Local energies for Rydberg atoms with blockade on a triangle with a tail

The bonds ⟨ij⟩ are 1–2, 1–3, 2–3, 3–4. Each atom is 0 or 1 (excited, at energy δ), and bonded atoms are never both excited. Each allowed flip has amplitude −g. Enclose the lowest eigenvalue E₀ for
  (a) g = 3; δ = 2
  (b) g = 1; δ = −1
  (c) g = 1; δ = −4

Bounds are rounded outwards (lower ones down, upper ones up). Percentages come from the rounded numbers as printed.

(a) No off-diagonal element is positive, so by Perron–Frobenius some ground state is nonnegative and has every symmetry. Up to the site permutation (1 2), the amplitudes (with their weights) are ψ₁ on 0000 (1), ψ₂ on 1000 (2), ψ₃ on 0010 (1), ψ₄ on 0001 (1), ψ₅ on 1001 (2). The weight w counts the configurations that share an amplitude. H is symmetric for the squared norm Σ wψ², and ⟨H⟩ = Σ wψ(Hψ)/Σ wψ². On the amplitudes, H acts as
  (Hψ)₁ = −6ψ₂ − 3ψ₃ − 3ψ₄
  (Hψ)₂ = −3ψ₁ + 2ψ₂ − 3ψ₅
  (Hψ)₃ = −3ψ₁ + 2ψ₃
  (Hψ)₄ = −3ψ₁ + 2ψ₄ − 6ψ₅
  (Hψ)₅ = −3ψ₂ − 3ψ₄ + 4ψ₅
The row sums are −12, −4, −1, −7, −2, so E₀ ≥ −12 (Gershgorin).

For any positive ψ, the lowest level is a weighted average of the entry-by-entry ratios Hψ/ψ, as the overlap of ψ with that nonnegative ground state shows. So the least ratio is a lower bound (Barta), while ⟨H⟩ is an upper bound. ψ = (6, 3, 3, 4, 2) gives Hψ = (−39, −18, −12, −22, −13), with ratios −6.5, −6, −4, −5.5, −6.5. The least gives E₀ ≥ −13/2 = −6.5, and ⟨H⟩ = (−234 − 108 − 36 − 88 − 52)/(36 + 18 + 9 + 16 + 8) = −518/87 ≤ −5.9540.

ψ = (20, 10, 8, 13, 7) gives Hψ = (−123, −61, −44, −76, −41), with ratios of about −6.15, −6.1, −5.5, −5.85, −5.86. The least gives E₀ ≥ −6.15, and ⟨H⟩ = (−2460 − 1220 − 352 − 988 − 574)/(400 + 200 + 64 + 169 + 98) = −5594/931 ≤ −6.0085.

ψ = (86, 43, 33, 54, 29) gives Hψ = (−519, −259, −192, −324, −175), with ratios of about −6.03, −6.02, −5.82, −6, −6.03. The least gives E₀ ≥ −519/86 ≥ −6.0349, and ⟨H⟩ = (−44634 − 22274 − 6336 − 17496 − 10150)/(7396 + 3698 + 1089 + 2916 + 1682) ≤ −6.0121.

Hence −6.0349 ≤ E₀ ≤ −6.0121, a gap of 0.38% of the trial energy's depth below the best unsymmetrized configuration (at 0). Numerically (uncertified) E₀ ≈ −6.0125, so the lower bound has 98% of the slack.

(b) Now
  (Hψ)₁ = −2ψ₂ − ψ₃ − ψ₄
  (Hψ)₂ = −ψ₁ − ψ₂ − ψ₅
  (Hψ)₃ = −ψ₁ − ψ₃
  (Hψ)₄ = −ψ₁ − ψ₄ − 2ψ₅
  (Hψ)₅ = −ψ₂ − ψ₄ − 2ψ₅
The row sums are −4, −3, −2, −4, −4, so E₀ ≥ −4.

ψ = (4, 4, 2, 5, 5) gives Hψ = (−15, −13, −6, −19, −19), with ratios −3.75, −3.25, −3, −3.8, −3.8. The least gives E₀ ≥ −19/5 = −3.8, and ⟨H⟩ = (−60 − 104 − 12 − 95 − 190)/(16 + 32 + 4 + 25 + 50) = −461/127 ≤ −3.6299.

ψ = (13, 12, 5, 19, 19) gives Hψ = (−48, −44, −18, −70, −69), with ratios of about −3.69, −3.67, −3.6, −3.68, −3.63. The least gives E₀ ≥ −48/13 ≥ −3.6924, and ⟨H⟩ = (−624 − 1056 − 90 − 1330 − 2622)/(169 + 288 + 25 + 361 + 722) = −5722/1565 ≤ −3.6562.

ψ = (45, 41, 17, 65, 64) gives Hψ = (−164, −150, −62, −238, −234), with ratios of about −3.64, −3.66, −3.65, −3.66, −3.66. The least gives E₀ ≥ −238/65 ≥ −3.6616, and ⟨H⟩ = (−7380 − 12300 − 1054 − 15470 − 29952)/(2025 + 3362 + 289 + 4225 + 8192) = −596/163 ≤ −3.6564.

Hence −3.6616 ≤ E₀ ≤ −3.6564, a gap of 0.31% of the trial energy's depth below the best unsymmetrized configuration (at −2). Numerically E₀ ≈ −3.65645, so the lower bound has over 99% of the slack.

(c) Now
  (Hψ)₁ = −2ψ₂ − ψ₃ − ψ₄
  (Hψ)₂ = −ψ₁ − 4ψ₂ − ψ₅
  (Hψ)₃ = −ψ₁ − 4ψ₃
  (Hψ)₄ = −ψ₁ − 4ψ₄ − 2ψ₅
  (Hψ)₅ = −ψ₂ − ψ₄ − 8ψ₅
The row sums are −4, −6, −5, −7, −10, so E₀ ≥ −10.

ψ = (1, 2, 1, 3, 6) gives Hψ = (−8, −15, −5, −25, −53), with ratios of about −8, −7.5, −5, −8.33, −8.83. The least gives E₀ ≥ −53/6 ≥ −8.8334, and ⟨H⟩ = (−8 − 60 − 5 − 75 − 636)/(1 + 8 + 1 + 9 + 72) = −112/13 ≤ −8.6153.

ψ = (2, 4, 1, 7, 15) gives Hψ = (−16, −33, −6, −60, −131), with ratios of about −8, −8.25, −6, −8.57, −8.73. The least gives E₀ ≥ −131/15 ≥ −8.7334, and ⟨H⟩ = (−32 − 264 − 6 − 420 − 3930)/(4 + 32 + 1 + 49 + 450) = −1163/134 ≤ −8.6791.

ψ = (8, 17, 2, 32, 71) gives Hψ = (−68, −147, −16, −278, −617), with ratios of about −8.5, −8.65, −8, −8.69, −8.69. The least gives E₀ ≥ −617/71 ≥ −8.6902, and ⟨H⟩ = (−544 − 4998 − 32 − 8896 − 87614)/(64 + 578 + 4 + 1024 + 10082) ≤ −8.6865.

Hence −8.6902 ≤ E₀ ≤ −8.6865, a gap of 0.54% of the trial energy's depth below the best unsymmetrized configuration (at −8). Numerically E₀ ≈ −8.68662, so the lower bound has 97% of the slack.